Is there a gap in a qubit chain with the move 001 ↔ 010 ↔ 100?

Each site of an infinite chain has the states |0⟩, |1⟩, and H = Σhᵢ, where hᵢ acts on 3 consecutive sites as P₁, the projector on
P₁: 2|001⟩ − |010⟩ − |100⟩
Bound Δ, the infimum of the positive spectrum over all finite defects and domain walls between zero-energy states.

Lower bounds on the levels εₘ are rounded down.

The moves conserve the count N(1). Up to period 3, the repeating patterns on which no term acts are 0, 1 and 011.

On 4 sites, h₁+h₂ splits the strings on which it acts into connected classes:
0001 0010 0100 1000: [[4,−2,−2,0], [−2,5,−1,−2], [−2,−1,2,1], [0,−2,1,1]]/6, eigenvalues 0 (×2), 5/6, 7/6
0011 0101 1001 1010 1100: [[4,−2,−2,0,0], [−2,1,1,0,0], [−2,1,5,−2,−2], [0,0,−2,1,1], [0,0,−2,1,1]]/6, eigenvalues 0 (×3), 2/3, 4/3

On 5 sites, h₁+h₂+h₃ has these classes:
00001 00010 00100 01000 10000: [[4,−2,−2,0,0], [−2,5,−1,−2,0], [−2,−1,6,−1,−2], [0,−2,−1,2,1], [0,0,−2,1,1]]/6, characteristic polynomial x²(3x − 4)(18x² − 30x + 11), eigenvalues 0 (×2), (5 − √3)/6, (5 + √3)/6, 4/3
the 10 strings connected to 00011: characteristic polynomial x⁴(6x − 5)(2592x⁵ − 13392x⁴ + 26280x³ − 24132x² + 10154x − 1529), eigenvalues 0 (×4), 0.341, 0.659, 5/6, 1.24, …
00111 01011 10011 10101 11001 11010 11100: [[4,−2,−2,0,0,0,0], [−2,1,1,0,0,0,0], [−2,1,5,−2,−2,0,0], [0,0,−2,1,1,0,0], [0,0,−2,1,5,−2,−2], [0,0,0,0,−2,1,1], [0,0,0,0,−2,1,1]]/6, characteristic polynomial x⁴(x − 1)(9x² − 18x + 7), eigenvalues 0 (×4), (3 − √2)/3, 1, (3 + √2)/3

Lower bounds. Let εₘ be the least nonzero level of m consecutive terms with open ends. Terms more than 2 apart commute, so their products are ≥ 0, and ‖h‖ ≤ 1. Squaring the block and adding its translates, as Knabe did, then gives Δ ≥ (mεₘ − 2²)/(m − 2), which no length below makes positive. A semidefinite program also looks for a γ for which H² − γH splits into positive m-term pieces and positive distant products, so Δ ≥ γ.
m | largest matrix | εₘ ≥ | in the class of | unknowns in the program | γ | seconds
3 | 10 | 0.3406 | 00011 | 6 | fails (≈ −0.19) | 0.01
4 | 20 | 0.2479 | 000111 | 33 | fails (≈ −0.16) | 0.01
5 | 35 | 0.1514 | 0000111 | 164 | fails (≈ −0.070) | 0.04
6 | 70 | 0.1177 | 00001111 | – | not run | 0.01
7 | 126 | 0.0796 | 000001111 | – | not run | 0.03
8 | 252 | 0.0648 | 0000011111 | – | not run | 0.1

Upper bounds. H maps a finite defect in such patterns only to other shapes and positions of it, and any positive level among these is at least Δ (z is the Bloch phase per step, tried at ±1). A search of hundreds of defects for low levels gave these examples:
- …111 00 111… and …111 010 111… form a closed class, which travels in steps of 1. On it 6H = [[5−2z−2z⁻¹,1−2z⁻¹], [1−2z,1]]. At z = 1 there is 1 zero mode, and the next level is 1/3.
- …000 1 000… only hops, in steps of 1. On it 6H = 6 − z − z⁻¹ − 2z² − 2z⁻². Its rank is 0 at z = 1 but 1 at z = −1. So a band rises continuously from zero, as about 1.5 times the squared change in wave number.

Hence Δ = 0, and no block of any length could give a positive bound.